Heat-bath dynamics of sequences of 4 letters with forbidden neighbours

Each site of an infinite chain holds one of a, b, c, d. There may be no string ad, bc, cb, da or dd. A configuration's weight has a factor 3 for each b, 2 for each c and 3 for each d. At rate 1 each site is redrawn given all the others. Bound the generator's gap Δ in equilibrium.

All bounds are rounded outwards (lower ones down, upper ones up). The percentage width comes from the printed bounds.

Minus the generator is H = Σhᵢ, with projectors hᵢ = 1 − (conditional average over site i). In each context, with a dot for that site, the odds of a:b:c:d are
1:3:2:0 in a·a
1:3:0:0 in a·b b·a
1:0:2:0 in a·c c·a
0:3:2:0 in a·d d·a d·d
1:3:0:3 in b·b
1:0:0:3 in b·c c·b
1:0:2:3 in c·c
Elsewhere its value is forced.
The moves connect all fillings of 3 or more sites, so only constants are invariant.

Path coupling gives Δ ≥ κ if a one-site difference between two copies always heals faster, by κ, than it spreads. The same update rule extends to forbidden configurations, so the copies may pass through those. The difference heals at rate 1, and spreads at the total variation by which it shifts a neighbour's law. When the site beyond is a, b, c, d, that is:
difference | either side | worst total
a/b | 1/3, 3/7, 3/4, 2/5 | 3/2
a/c | 1/2, 3/4, 1/2, 3/5 | 3/2
a/d | 1/6, 1/4, 1/3, 0 | 2/3
b/c | 3/4, 3/7, 1/3, 1 | 2
b/d | 2/5, 4/7, 1, 2/5 | 2
c/d | 3/5, 1, 2/3, 3/5 | 2
So κ = 1 − 2 = −1, which fails.

H² is H plus anticommutators, and only nearby ones can be negative. They obey {hᵢ,hⱼ} ≥ −c(hᵢ + hⱼ), with c the largest canonical correlation below 1 between the two sites, given the rest. The leading cases, one for each nonzero value:
context | joint weights | c²
a··a | [[1,3,2,0], [3,9,0,0], [2,0,4,0], [0,0,0,0]] | 144x² − 73x + 1 = 0, x = (73 + 7√97)/288
a··b | [[1,3,0,0], [3,9,0,9], [2,0,0,6], [0,0,0,0]] | 2240x² − 588x + 9 = 0, x = 0.246
a··c | [[1,0,2,0], [3,0,0,9], [2,0,4,6], [0,0,0,0]] | 360x² − 119x + 2 = 0, x = 0.313
a··d | [[0,3,2,0], [0,9,0,0], [0,0,4,0], [0,0,0,0]] | 7/10
b··b | [[1,3,0,0], [3,9,0,9], [0,0,0,0], [0,9,0,0]] | 784x² − 249x + 9 = 0, x = 0.276
b··c | [[1,0,2,0], [3,0,0,9], [0,0,0,0], [0,0,6,0]] | 64x² − 60x + 3 = 0, x = (15 + √177)/32
b··d | [[0,3,2,0], [0,9,0,0], [0,0,0,0], [0,9,6,0]] | 6/35
c··c | [[1,0,2,0], [0,0,0,0], [2,0,4,6], [0,0,6,0]] | 36x² − 16x + 1 = 0, x = (4 + √7)/18
c··d | [[0,3,2,0], [0,0,0,0], [0,0,4,0], [0,9,6,0]] | 1/5
So c ≤ 0.941: H² ≥ (1 − 2c)H has coefficient −0.882 and fails.

The transfer matrix on a, b, c, d is [[1,3,2,0], [1,3,0,3], [1,0,2,3], [0,3,2,0]]. From x⁴ − 6x³ − 9x² + 57x − 36 = 0 its top eigenvalue is 6.103, with left vector (1, 3.392, 1.710, 2.508) and right (1, 1.131, 0.8552, 0.8361). Unrounded, these give P(aa) = 0.020, P(ab) = 0.066, P(ac) = 0.033, P(ba) = 0.066, P(bb) = 0.225, P(bd) = 0.166, P(ca) = 0.033, P(cc) = 0.057, P(cd) = 0.084, P(db) = 0.166, P(dc) = 0.084.

Upper bounds. A test function Σₓe^(ikx)uₓ gives Δ ≤ f/S, its Dirichlet form over its variance, per site. Below, [w] is 1 where the string w occurs and 0 elsewhere. For u = [c] − [d] at k = π, f sums probability × rate × |change|² over one direction of each move that contributes: a(c→a)a 0.006396 × 1/6 × 1; a(c→a)c 0.01094 × 1/3 × 1; a(c→b)a 0.006396 × 1/2 × 1; a(c→b)d 0.01604 × 3/5 × 1; b(d→a)b 0.1104 × 1/7 × 1; b(d→a)c 0.05567 × 1/4 × 1; b(d→b)b 0.1104 × 3/7 × 1; c(c→a)a 0.01094 × 1/3 × 1; c(c→a)c 0.01871 × 1/6 × 1; c(d→a)b 0.05567 × 1/4 × 1; c(d→a)c 0.02807 × 1/6 × 1; c(d→c)c 0.02807 × 1/3 × 4; d(c→b)a 0.01604 × 3/5 × 1; d(c→b)d 0.04025 × 3/5 × 1. S is the Fourier sum of the covariances at all distances, and both come from unrounded values. The best few distinct bounds from each length of string, with k the best multiple of π/2 or π/3 for each u:
u | mean | covariance at distance 0, 1, … | k | S | f | Δ ≤
[d] | 0.250 | 0.187, −0.0624, 0.0382 | π | 0.4726 | 0.1050 | 0.223
[b] − [c] | 0.283 | 0.551, 0.202, 0.0854 | 0 | 1.23 | 0.288 | 0.235
[b] − [d] | 0.207 | 0.664, −0.150, 0.152 | π | 1.53 | 0.327 | 0.214
[c] − [d] | −0.0756 | 0.418, −0.116, 0.0961 | π | 1.022 | 0.1911 | 0.187
[bd] | 0.166 | 0.138, −0.0276, 0.0126 | π | 0.2508 | 0.1108 | 0.442
[cc] | 0.0571 | 0.0538, 0.0155, 0.00287 | π | 0.0220 | 0.00729 | 0.332
Optimizing u on 2, 3, 4, 5 sites (7, 20, 56, 158 parameters, 0.1 s) gives Δ ≤ 0.126, 0.106, 0.101, 0.0976 at k = π, π, 47π/48, 47π/48.

Lower bounds. Let εₘ be the least nonzero level of m consecutive terms with the worst fixed boundary. Terms more than 1 apart commute, so their products are ≥ 0, and ‖h‖ ≤ 1. Squaring the block and adding its translates, as Knabe did, then gives Δ ≥ (mεₘ − 1)/(m − 1), which no length below makes positive. A semidefinite program also finds a γ for which H² − γH splits into positive m-term pieces and positive distant products, so Δ ≥ γ.
m | largest matrix | εₘ ≥ | that boundary | unknowns in the program | γ | seconds
2 | 7 | 0.0595 | b…c | 18 | fails (≈ −0.58) | 0.04
3 | 21 | 0.0444 | c…d | 207 | fails (≈ −0.022) | 0.1
4 | 57 | 0.0391 | d…d | 1847 | 0.0573 | 3
5 | 163 | 0.0573 | c…d | – | not run | 0.2

So 0.0573 ≤ Δ ≤ 0.0976, a width of 41% of the upper bound.